Lowest energy at 6 flux quanta per cell in a rectangular lattice with plane group p2gg

A spinless charge in the infinite plane has H = (−i∇ − A)² + V, with

V = −0.8 C₁ + C₂
C₁ = cos x cos y
C₂ = sin x sin 2y

The coordinates are the phases bᵢ·r of the cell's reciprocal basis, so ∇² = ∂x² + 1.5∂y², with energies in units of ħ²b₁²/2m. Reciprocal vectors G = (h, j) have integer entries, and |G|² = h² + 1.5j². Lengths are in units of 1/b₁. The field B = curl A is uniform, and B times the cell's area is 2π × 6. Bound the bottom E₀ of the spectrum.

Bounds are rounded outwards (lower ones down, upper ones up) unless marked ≈, and the factors exp(−X/2) and √(1 − exp(−X)) below are rounded up. Percentages come from the printed numbers.

The cell's area is 4π²/√1.5, so B ≈ 1.1695452, and without V the Landau levels are (2n + 1)B. Term by term V ≥ −(0.8×1 + 1×1) = −1.8, and subdividing the cell proves V ≥ v = −1.17. Hence E₀ ≥ B + v ≥ −0.001. By the diamagnetic inequality, E₀ is also at least its value with no field, which plane waves put above −0.099. To mix the two, let K = (−i∇ − A)² ≥ B and write H = 0.8K + (0.2K + V). The bracket is at least the bottom of −0.2∇² + V, which plane waves put above −0.379. So E₀ ≥ 0.8B − 0.379 ≥ 0.556, better than either.

Let P project on the lowest Landau level. It turns a wave exp(iG·r) into exp(−X/2) times a unitary, with X = |G|²/2B. These are the waves of V and V²:

wave | G² | sum of coefficients' sizes ≤ | X | exp(−X/2) ≤
C₁ | 2.5 | 1 | 1.0688 | 0.587
C₂ | 7 | 1 | 2.993 | 0.224
C₃ = cos 2x | 4 | 1 | 1.71 | 0.426
C₄ = sin 2x sin y | 5.5 | 1 | 2.35 | 0.309
C₅ = cos 2y | 6 | 1 | 2.565 | 0.278
C₆ = cos 2x cos 2y | 10 | 1 | 4.28 | 0.118
C₇ = sin 2x sin 3y | 17.5 | 1 | 7.48 | 0.024
C₈ = cos 4y | 24 | 1 | 10.3 | 0.006
C₉ = cos 2x cos 4y | 28 | 1 | 12.0 | 0.003

So ‖PVP‖ ≤ 0.8×0.587 + 1×0.224 = 0.6936. Each wave leaks out of the level with amplitude √(1 − exp(−X)), so the squared coupling to higher levels is at most (0.8×0.811 + 1×0.975)² ≤ 2.637. It's also at most ‖PV²P‖, and
V² = 0.41 − 0.09 C₃ − 0.4 C₄ + 0.16 C₅ + 0.16 C₆ − 0.4 C₇ − 0.25 C₈ + 0.25 C₉
makes that at most 0.41 + 0.09×0.426 + 0.4×0.309 + 0.16×0.278 + 0.16×0.118 + 0.4×0.024 + 0.25×0.006 + 0.25×0.003 ≤ 0.648. The two blocks of H are at least B − 0.6936 ≥ 0.4759 and 3B + v ≥ 2.3386. The 2×2 matrix with that diagonal and squared coupling 0.648 gives E₀ ≥ 0.176, which is no improvement. From above, the level's Gaussian state damps each wave by exp(−X). Centred at (0, 0)π, where C₁ ≈ 1.00 and C₂ ≈ 0, it gives E₀ ≤ 0.895.

The unitaries for (1, 0) and (0, 1) commute up to exp(±2πi × 1/6), so they reduce to 6×6 clock and shift matrices, times phases exp(iθ₁) and exp(iθ₂). Now let P keep N levels. At each θ, Ritz's method gives an upper bound. Any E < (2N + 1)B + v is a lower one if no eigenvalue falls below it on subtracting [PV²P − (PVP)²]/[(2N + 1)B + v − E] (Schur). The best state's energy is stationary in θ, so a grid of half-spacing δ misses it by at most ½Σ|V(G)|(|h| + |j|)²δ² ≈ 6.10δ², an allowance that the lower bounds include.

N | (2N + 1)B + v | E₀ ≥ | E₀ ≤ | width/(B − E₀) | allowance for θ | time
1 | 2.34 | 0.651 | 0.808 | 38% | 0.00057 | 1.8 s
2 | 4.68 | 0.730 | 0.787 | 14% | 0.00057 | 0.7 s
4 | 9.36 | 0.754 | 0.766 | 2.9% | 6.4×10⁻⁵ | 1.3 s
8 | 18.71 | 0.75789 | 0.75824 | 0.085% | 6.4×10⁻⁵ | 2.9 s
14 | 32.75 | 0.757931 | 0.758000 | 0.017% | 6.4×10⁻⁵ | 6.7 s

So 0.757931 ≤ E₀ ≤ 0.758000, and the lattice lowers the energy by between 0.411545 and 0.411615. The lowest level's upper bound alone finds 88% of the proved 0.411545. At other fields:

flux quanta | B | E₀ | B − E₀
0 | 0 | [−0.099, −0.098] | [0.098, 0.099]
3 | 0.5848 | [0.315, 0.316] | [0.268, 0.270]
6 | 1.1695452 | [0.757931, 0.758000] | [0.411545, 0.411615]
12 | 2.3391 | [1.747, 1.749] | [0.590, 0.593]